A trapped particle with a non-parabolic dispersion

(a) A particle in three dimensions has the energy K + 4r², with ħ = 1 and K = 36p⁴, where p is the size of its momentum. Enclose its lowest level with angular momentum ℓ = 2, written 4E₀.
(b) As in (a), with ℓ = 3.

Bounds are rounded outwards (lower ones down, upper ones up). Gaps and percentages come from the rounded numbers as printed.

(a) In momentum space the trap acts as the kinetic energy and K as the potential. Renaming p as r and dividing by 4 gives H = −∇² + V. Here V = 9r⁴. Writing ψ = r²Yf(r), with Y a spherical harmonic, makes f a radial function in 7 dimensions, with ∇²f = f″ + 6f′/r and weight r⁶.

For real W(r), integrating ‖f′ + Wf‖² by parts gives H = A†A + U, with A = d/dr + W and U = V + div W − W², where div W = W′ + 6W/r (it is enough to treat f that vanish near r = 0). As A†A ≥ 0, E₀ ≥ inf U, and a number lies under U if the difference can be written with no negative term.

With W = ar, U = 9r⁴ − a²r² + 7a, and inf U is largest near a = 3.98. For W = 4r,
  div W = 28 and W² = 16r²
  U = 9r⁴ − 16r² + 28
  U − 188/9 = 9r⁴ − 16r² + 64/9 = 9(r² − 8/9)² ≥ 0
so E₀ ≥ 188/9 > 20.88.

With W = br² + a, U = (9 − b²)r⁴ − 2abr² + 8br − a² + 6a/r, and inf U is largest near a = 1.32 and b = 2.96. For W = 74r²/25 + 32/25,
  div W = 592r/25 + 192/(25r) and W² = 5476r⁴/625 + 4736r²/625 + 1024/625
  U = 149r⁴/625 − 4736r²/625 + 592r/25 − 1024/625 + 192/(25r)
  r(U − 332/15) = 149r⁵/625 − 4736r³/625 + 592r²/25 − 44572r/1875 + 192/25 = (r − 4/5)²[(r − 5/2)²(149r/625 + 1792/3125) + (r − 29/10)² + 127r/3750 + 3/500] + 4399r³/187500 + 1534r²/234375 ≥ 0
so E₀ ≥ 332/15 > 22.13.

Upper bound. The mean energy of any trial state is at least E₀. The state f = e^(−ar²/2) has ⟨rⁿ⁺²⟩/⟨rⁿ⟩ = (n + 7)/(2a), and kinetic energy 7a/2. So ⟨H⟩ = 7a/2 + 567/(4a²), which has a minimum near a = 4.33, and a = 9/2 gives E₀ ≤ 63/4 + 7 = 91/4 = 22.75.

A more flexible state does better. Take f = (1 + 3r²/2)φ with φ = e^(−11r²/4), so that f′/φ = −33r³/4 − 5r/2. Averaging over the normalized φ², ⟨rⁿ⁺²⟩/⟨rⁿ⟩ = (n + 7)/11, so ⟨r²⟩ = 7/11, ⟨r⁴⟩ = 63/121, ⟨r⁶⟩ = 63/121 and ⟨r⁸⟩ = 819/1331. Then
  norm = ⟨9r⁴/4 + 3r² + 1⟩ = 567/484 + 21/11 + 1 = 1975/484
  kinetic = ⟨1089r⁶/16 + 165r⁴/4 + 25r²/4⟩ = 567/16 + 945/44 + 175/44 = 10717/176
  potential = ⟨81r⁸/4 + 27r⁶ + 9r⁴⟩ = 66339/5324 + 1701/121 + 567/121 = 166131/5324
and E₀ ≤ (10717/176 + 166131/5324)/(1975/484) < 22.57.

So 22.13 ≤ E₀ ≤ 22.57, a gap of 2.0% of the height above the bottom of the well. Numerically (uncertified) E₀ ≈ 22.553. On the same scale the lower bounds 20.88 and 22.13 miss it by 7.4% and 1.9%, and the upper bounds 22.75 and 22.57 by 0.87% and 0.075%.

(b) Here V = 9r⁴. Writing ψ = r³Yf(r), with Y a spherical harmonic, makes f a radial function in 9 dimensions, with ∇²f = f″ + 8f′/r and weight r⁸.

For real W(r), integrating ‖f′ + Wf‖² by parts gives H = A†A + U, with A = d/dr + W and U = V + div W − W², where div W = W′ + 8W/r (it is enough to treat f that vanish near r = 0).

With W = ar, U = 9r⁴ − a²r² + 9a, and inf U is largest near a = 4.33. For W = 9r/2,
  div W = 81/2 and W² = 81r²/4
  U = 9r⁴ − 81r²/4 + 81/2
  U − 1863/64 = 9r⁴ − 81r²/4 + 729/64 = 9(r² − 9/8)² ≥ 0
so E₀ ≥ 1863/64 > 29.109.

With W = br² + a, U = (9 − b²)r⁴ − 2abr² + 10br − a² + 8a/r, and inf U is largest near a = 1.51 and b = 2.96. For W = 44r²/15 + 23/15,
  div W = 88r/3 + 184/(15r) and W² = 1936r⁴/225 + 2024r²/225 + 529/225
  U = 89r⁴/225 − 2024r²/225 + 88r/3 − 529/225 + 184/(15r)
  r(U − 153/5) = 89r⁵/225 − 2024r³/225 + 88r²/3 − 7414r/225 + 184/15 = (r − 1)²[(r − 2)²(89r/225 + 178/75) + 23r/225 + 8687/9900] + (2809/1100)(r − 137/159)² ≥ 0
so E₀ ≥ 153/5 = 30.6.

Upper bound. Take f = φ = r e^(−11r²/4), so that f′/φ = 1/r − 11r/2. Averaging over the normalized φ², ⟨rⁿ⁺²⟩/⟨rⁿ⟩ = (n + 11)/11, so ⟨1/r²⟩ = 11/9, ⟨r²⟩ = 1 and ⟨r⁴⟩ = 13/11. Then
  kinetic = ⟨121r²/4 − 11 + 1/r²⟩ = 121/4 − 11 + 11/9 = 737/36
  potential = ⟨9r⁴⟩ = 117/11
and E₀ ≤ 737/36 + 117/11 = 12319/396 < 31.109.

A more flexible state does better. Take f = (1 + 8r²/3)φ with φ = e^(−3r²), so that f′/φ = −16r³ − 2r/3. Averaging over the normalized φ², ⟨rⁿ⁺²⟩/⟨rⁿ⟩ = (n + 9)/12, so ⟨r²⟩ = 3/4, ⟨r⁴⟩ = 11/16, ⟨r⁶⟩ = 143/192 and ⟨r⁸⟩ = 715/768. Then
  norm = ⟨64r⁴/9 + 16r²/3 + 1⟩ = 44/9 + 4 + 1 = 89/9
  kinetic = ⟨256r⁶ + 64r⁴/3 + 4r²/9⟩ = 572/3 + 44/3 + 1/3 = 617/3
  potential = ⟨64r⁸ + 48r⁶ + 9r⁴⟩ = 715/12 + 143/4 + 99/16 = 4873/48
and E₀ ≤ (617/3 + 4873/48)/(89/9) = 44235/1424 < 31.064.

So 30.600 ≤ E₀ ≤ 31.064, a gap of 1.5% of the height above the bottom of the well. Numerically (uncertified) E₀ ≈ 31.0419. On the same scale the lower bounds 29.109 and 30.600 miss it by 6.2% and 1.4%, and the upper bounds 31.109 and 31.064 by 0.22% and 0.071%.